Two-sided bounds on the π ionization energies of furazan

Furazan, C₂H₂N₂O, is the planar ring O–N–CH–CH–N, numbered 1 to 5 in that order. The ring atoms lie on a circle in the yz plane, with z pointing from its centre to O1 and numbers increasing from +z towards +y, and outside bonds are radial. Its bonds, and their symmetric copies, are O1–N2 = 1.36, N2–C3 = 1.30, C3–C4 = 1.44 and C–H = 1.09 Å. Ĥ is the Coulomb Hamiltonian of 6 π electrons (30 more are frozen) in 5 orbitals: π₁² π₂² π₃² of Hartree–Fock (RHF) in cc-pVDZ, and the 2 virtual π combinations closest to the STO-3G space. Its rounded integrals define a finite-basis problem, not the continuum one. Energies are in eV, with totals counted from E(RHF) = −260.562 Eh. The Fock levels are π₁ −18.92 (54% on O1), π₂ −12.30 (34% on O1), π₃ −11.73 (36% each on N2 and N5), π₄ 4.53 (30% each on N2 and N5) and π₅ 8.13 (36% each on C3 and C4). Percentages are uncertified weights of orbitals on atoms and, below, of vectors in excitations i → a of the RHF determinant (only the largest are listed).

ψ is the lowest of 28 ¹A₁ states (in C₂v). Bound the vertical ionization energies I₁ ≤ I₂ ≤ …, counted within each symmetry, to ²A₂ and ²B₁ states of C₂H₂N₂O⁺ in the same orbitals, with trial spaces of up to n + 1 holes and n particles (1h, 2h1p, …) and sharp floors under higher levels. Bounds are rounded outwards. Widths are taken from the printed bounds; other table entries, intermediate steps and diagnostics use unrounded values.

As exceptions, the intervals for I + ε and comparisons between bounds come from the printed numbers. In the tables, the Ritz value θ₁ is an upper bound, and so is rounded up.

A converged Temple bound fixes ψ's energy at −1.6830. Counted from there, Ritz values θ_j are upper bounds on I_j. Let W be the Gram matrix of their residuals, with W₁₁ = σ₁². Let β_m be level m + 1, rounded down after an untimed diagonalization and proved by a Cholesky factorization, so that I_(m+1) ≥ β_m. If θ_m < β_m, the eigenvalues of the m×m matrix θ_j δ_jk − W_jk/√((β_m − θ_j)(β_m − θ_k)) are lower bounds on I₁ to I_m (Lehmann; Temple for m = 1).

²A₂ has 36 states, beginning with 91% π₃ hole, 72% π₂ π₃ → π₄, 42% π₂ π₃ → π₄ and 44% π₂² → π₅, and β₁ = 18.85, β₂ = 20.92 and β₃ = 23.65. The bare π₃ hole has θ = 11.726 + 1.683, and 33% of its variance is from 2h1p terms; its largest part is 19% π₁ π₃ → π₄. At 3h2p, θ₁ = 11.977, θ₂ = 19.318, W₁₁ = 1.180, W₂₂ = 11.40 and |W₁₂| = 2.505. Temple gives I₁ ≥ 11.977 − 1.180/(18.85 − 11.977) ≈ 11.80. For m = 2 the diagonal is 11.977 − 1.180/8.943 = 11.85 and 19.318 − 11.40/1.602 = 12.20, and the coupling 2.505/√(8.943×1.602) = 0.662, so I₁ ≥ 11.33 and I₂ ≥ 12.70.
space | size | ms | θ₁ | σ₁ | I₁ ≥ (m = 1) | I₁ ≥ (m = 2) | I₁ ≥ (m = 3) | I₂ without β₁
1h | 1 | 0.8 | 13.41 | 5.28 | 8.29 | – | – | –
2h1p | 10 | 0.5 | 12.72 | 4.37 | 9.60 | −47.78 | 5.11 | [10.52, 20.46]
3h2p | 26 | 0.4 | 11.98 | 1.09 | 11.80 | 11.33 | 11.84 | [16.63, 19.32]
4h3p | 35 | 0.8 | 11.950 | 0.448 | 11.920 | 11.925 | 11.931 | [18.73, 18.88]
At 4h3p, m = 3 is 1.6 times as tight as Temple. At 2h1p, m = 2 is 19 times looser than Temple.

²B₁ has 39 states, beginning with 91% π₂ hole, 56% π₁ hole, 50% π₃² → π₄ and 34% π₂² → π₄, and β₁ = 16.60, β₂ = 19.91 and β₃ = 21.06. The bare π₂ hole has θ = 12.302 + 1.683, and 32% of its variance is from 2h1p terms; its largest part is 20% π₂ π₃² → π₄². At 2h1p, Temple gives I₁ ≥ 13.307 − 5.048²/(16.60 − 13.307) ≈ 5.56.
space | size | ms | θ₁ | σ₁ | I₁ ≥ (m = 1) | I₁ ≥ (m = 2) | I₁ ≥ (m = 3) | I₂ without β₁
1h | 2 | 0.7 | 13.99 | 6.05 | −0.03 | – | – | ≤ 20.61
2h1p | 11 | 0.7 | 13.31 | 5.05 | 5.56 | 7.56 | −112 | [10.25, 17.69]
3h2p | 28 | 1 | 12.21 | 1.39 | 11.76 | 11.92 | 11.73 | [15.44, 16.73]
4h3p | 37 | 0.9 | 12.180 | 0.854 | 12.014 | 12.081 | 12.094 | [16.40, 16.64]
At 4h3p, m = 3 is 1.9 times as tight as Temple. At 2h1p, m = 3 is 16 times looser than Temple.

The best bounds, including those from β, compare with Koopmans' theorem (ε is the Fock level, as rounded) as follows, for the distinct tabulated levels enclosed to within 2 eV:
state | largest part | I | width/I | Koopmans' −ε | I + ε
1 ²A₂ | 91% π₃ hole | [11.931, 11.950] | 0.16% | 11.73 | [0.201, 0.220]
1 ²B₁ | 91% π₂ hole | [12.094, 12.180] | 0.71% | 12.30 | [−0.206, −0.120]
2 ²B₁ | 56% π₁ hole | [16.60, 16.64] | 0.24% | 18.92 | [−2.32, −2.28]
2 ²A₂ | 72% π₂ π₃ → π₄ | [18.85, 18.88] | 0.16% | – | –